Smearing bounds for a quantum plasma of four species

Point charges Z fill space on a rigid background of charge density −3/(4πr_s³), with Coulomb forces, in Hartree units. We bound the ground-state energy per particle, ε, at r_s = 0.04, 0.1, 0.6 and 5.

Species | Fixed share | Z | Mass | Statistics
A | 0.2 | 2 | 1 | Fermi, one flavour
B | 0.5 | 3 | 3 | Fermi, one flavour
C | 0.1 | 4 | 4 | Bose
D | 0.2 | 5 | 8 | Fermi, four flavours

Bounds are rounded outwards (lower ones down, upper ones up) unless marked ≈, and each species' trial energy is rounded up. Gaps come from the printed numbers.

Following Lieb and Narnhofer, smear each charge over a radius R, with a share Q(y) of it within yR. By Newton's theorem that lowers the repulsion, and with the self-energies Z²α/R added the electrostatic energy is positive. Here α = (1 + ∫₀¹Q²/y² dy)/2. The background costs ZβR²/(2r_s³) more, with β = ∫₀¹y² dQ. The best R = r_s∛(Zα/β) bounds the potential energy by −cZ^(5/3)/r_s, where c = (3/2)∛(α²β).

(a) The density ∝ (1 + 4y)(1 − y⁶)/y² has Q = (14/33)y + (28/33)y² − (2/33)y⁷ − (7/33)y⁸, so Q²/y² = 196/1089 + (784/1089)y + (784/1089)y² − (56/1089)y⁶ − (28/99)y⁷ − (392/1089)y⁸ + (4/1089)y¹² + (28/1089)y¹³ + (49/1089)y¹⁴. Then 2α = 1 + 196/1089 + 392/1089 + 784/3267 − 8/1089 − 7/198 − 392/9801 + 4/14157 + 2/1089 + 49/16335 = 2169007/1274130, and β = 14/99 + 14/33 − 14/297 − 28/165 = 518/1485. So ∛(α/β) = 1.346 and c ≤ 0.9484.

(b) The density ∝ (1 + 4y)(1 − y⁶) has Q = (15/37)y³ + (45/37)y⁴ − (5/37)y⁹ − (18/37)y¹⁰, so Q²/y² = (225/1369)y⁴ + (1350/1369)y⁵ + (2025/1369)y⁶ − (150/1369)y¹⁰ − (990/1369)y¹¹ − (1620/1369)y¹² + (25/1369)y¹⁶ + (180/1369)y¹⁷ + (324/1369)y¹⁸. Then 2α = 1 + 45/1369 + 225/1369 + 2025/9583 − 150/15059 − 165/2738 − 1620/17797 + 25/23273 + 10/1369 + 324/26011 = 1122614435/885258374, and β = 9/37 + 30/37 − 45/407 − 15/37 = 219/407. So ∛(α/β) = 1.056 and c ≤ 0.9005.

(c) The density ∝ y³(1 − y) has Q = 7y⁶ − 6y⁷, so Q²/y² = 49y¹⁰ − 84y¹¹ + 36y¹². Then 2α = 1 + 49/11 − 7 + 36/13 = 175/143, and β = 21/4 − 14/3 = 7/12. So ∛(α/β) = 1.016 and c ≤ 0.9034.

The uniform ball has α = β = 3/5 and c = 9/10, the best of these. Here ⟨Z^(5/3)⟩ = 0.2 × 3.1748 + 0.5 × 6.2403 + 0.1 × 10.079 + 0.2 × 14.620 = 7.6870, which one radius for all would raise to ∛(⟨Z²⟩²⟨Z⟩) = ∛(11.9² × 3.3) = 7.7601. Ideal Fermi seas bound the kinetic energy by (0.2 × 0.27063 + 0.5 × 0.16617 + 0.2 × 0.013425)/r_s² ≈ 0.13990/r_s². From above, fermions take the best of a Fermi sea, a polarized one and a polarized determinant of Gaussians on a bcc lattice while bosons take a Bogoliubov state or a bcc crystal of Gaussians. The species are either mixed but independent, or apart in neutral domains, and the table has each one's energy per particle.

r_s | 0.04 | 0.1 | 0.6 | 5
ε ≥, uniform balls of one radius | −87.2 | −55.86 | −11.26 | −1.392
ε ≥, (a) | −94.9 | −58.92 | −11.77 | −1.453
ε ≥, (b) | −85.7 | −55.24 | −11.15 | −1.379
ε ≥, (c) | −86.2 | −55.46 | −11.19 | −1.384
ε ≥, uniform balls with R ∝ ∛Z | −85.6 | −55.20 | −11.15 | −1.379
A mixed | 146.5 (sea) | 18.00 (sea) | −0.75 (sea) | −0.215 (crystal)
B mixed | 34.7 (sea) | −11.07 (sea) | −4.99 (crystal) | −0.769 (crystal)
C mixed | −47.6 (crystal) | −28.18 (crystal) | −6.32 (crystal) | −0.847 (crystal)
D mixed | −138.5 (crystal) | −67.27 (crystal) | −13.25 (crystal) | −1.700 (crystal)
ε ≤, mixed | 14.2 | −18.20 | −5.92 | −0.852
A apart | 644.8 (sea) | 92.17 (sea) | 0.02 (sea) | −0.379 (crystal)
B apart | 85.7 (sea) | −7.91 (sea) | −6.09 (crystal) | −0.983 (crystal)
C apart | −83.3 (Bogoliubov) | −43.36 (crystal) | −11.82 (crystal) | −1.671 (crystal)
D apart | −179.7 (crystal) | −93.48 (crystal) | −19.27 (crystal) | −2.513 (crystal)
ε ≤, apart | 127.6 | −8.55 | −8.07 | −1.237
best gap/(0.9⟨Z^(5/3)⟩/r_s) | 58% | 53% | 27% | 10%

With each species in its own neutral domain, the kinetic bound becomes 0.36748/r_s², so ε ≥ 56.7 at r_s = 0.04. That exceeds the upper bound, so there they don't separate in that way.